Chiral Rabi model with a Kerr term: fourth level of a sector

A doublet (σz = ±1, σ₊ = σ₋† = |↑⟩⟨↓|) couples to untruncated oscillators a and b. In units of a's quantum,
H = a†a + b†b + 2.5σz + 0.2a†²a² + 0.6(aσ₊ + a†σ₋) + 0.6(b†σ₊ + bσ₋).
Enclose the fourth-lowest eigenvalue E among the states that H connects to |0,0,↓⟩ (no quanta in a, none in b).

Bounds are rounded outwards (lower ones down, upper ones up). Gaps and percentage errors come from the printed numbers.

aσ₊ annihilates |0,0,↓⟩, and b†σ₊ and a†σ₋ alternately generate |0,0,↓⟩, |0,1,↑⟩, |1,1,↓⟩, |1,2,↑⟩, |2,2,↓⟩, …. In this chain d(n) = ⟨n|H|n⟩ and β(n) = ⟨n−1|H|n⟩², counting sites from 0.
|j,j,↓⟩: d(2j) = j + j − 2.5 + 0.2j(j−1) = 0.2j² + 1.8j − 2.5, β(2j) = 0.36j.
|j,j+1,↑⟩: d(2j+1) = j + (j+1) + 2.5 + 0.2j(j−1) = 0.2j² + 1.8j + 3.5, β(2j+1) = 0.36(j+1).
Thus d = −2.5, 3.5, −0.5, 5.5, 1.9, 7.9, 4.7, 10.7, … and β = 0, 0.36, 0.36, 0.72, 0.72, 1.08, 1.08, 1.44, ….

For any weight q > 0, a link can lower the energy by at most qψ(n)² + (β/q)ψ(n−1)², by a completed square. So H ≥ diag R, with R(n) = d(n) − q(n) − β(n+1)/q(n+1) and q(0) = 0. For the tail, q(2j) = 0.2j and q(2j+1) = 0.8(j+1) give
R(2j) = 0.2j² + 1.8j − 2.5 − 0.2j − 0.45 = 0.2j² + 1.6j − 2.95,
R(2j+1) = 0.2j² + 1.8j + 3.5 − 0.8(j+1) − 1.8 = 0.2j² + j + 0.9.
Beyond site 6, R(n) ≥ R(7) = 5.7 ≥ x = 3.638, so there the pivots of H − x, eliminated inwards by p(n) = d(n) − x − β(n+1)/p(n+1), are at least q(n). From q(7) = 3.2, rounding down:
p(6): 1.062 − 1.44/3.2 → 0.612
p(5): 4.262 − 1.08/0.612 → 2.497
p(4): −1.738 − 1.08/2.497 → −2.171
p(3): 1.862 + 0.72/2.171 → 2.193
p(2): −4.138 − 0.72/2.193 → −4.467
p(1): −0.138 + 0.36/4.467 → −0.058
p(0): −6.138 + 0.36/0.058 → 0.068
With three negative pivots, Sylvester's law of inertia allows at most three levels below x, so E ≥ 3.638.

Cutting the chain after site 6 can only raise each level (Ritz). At x = 3.64, rounding up:
p(6): 1.06 → 1.06
p(5): 4.26 − 1.08/1.06 → 3.242
p(4): −1.74 − 1.08/3.242 → −2.073
p(3): 1.86 + 0.72/2.073 → 2.208
p(2): −4.14 − 0.72/2.208 → −4.466
p(1): −0.14 + 0.36/4.466 → −0.059
p(0): −6.14 + 0.36/0.059 → −0.038
Four are negative, so E < 3.64.

Likewise, with more digits and enough sites to converge, for levels 1 to 5:
level | uncoupled | lower | upper
1 | −2.5 | −2.5613 | −2.5612
2 | −0.5 | −0.7036 | −0.7035
3 | 1.9 | 1.5510 | 1.5511
4 | 3.5 | 3.6392 | 3.6393
5 | 4.7 | 4.1993 | 4.1994
Levels 4 and 5 stay at least 0.560 apart.

Levels 3 to 5 have the mean spacing D ≈ 1.32. Each row is a separate certificate, whose pivots keep more digits than the worked ones.
last site kept | lower (pivots) | upper (chain cut there) | gap/D | time
3 | 1.05 (tail) | 5.63 | 3.5 | 5 ms
4 | 3.63921 | 3.63943 | 1.7e-4 | 4 ms
5 | 3.639216 | 3.639296 | 6.1e-5 | 3 ms
6 | 3.639218 | 3.639261 | 3.3e-5 | 3 ms
7 | 3.6392428 | 3.6392488 | 4.5e-6 | 4 ms
8 | 3.639247865 | 3.639247965 | 7.6e-8 | 5 ms
(tail): set by the least R further out.

The uncertified eigenvector's largest weight is 97% on |0,1,↑⟩, with ⟨a†a⟩ ≈ 0.0213, ⟨b†b⟩ ≈ 0.994 and ⟨σz⟩ ≈ 0.945. Second-order perturbation theory about site 1 gives 3.5 + 0.36/6 + 0.36/4 ≈ 3.650, which is too high by 0.81% of D.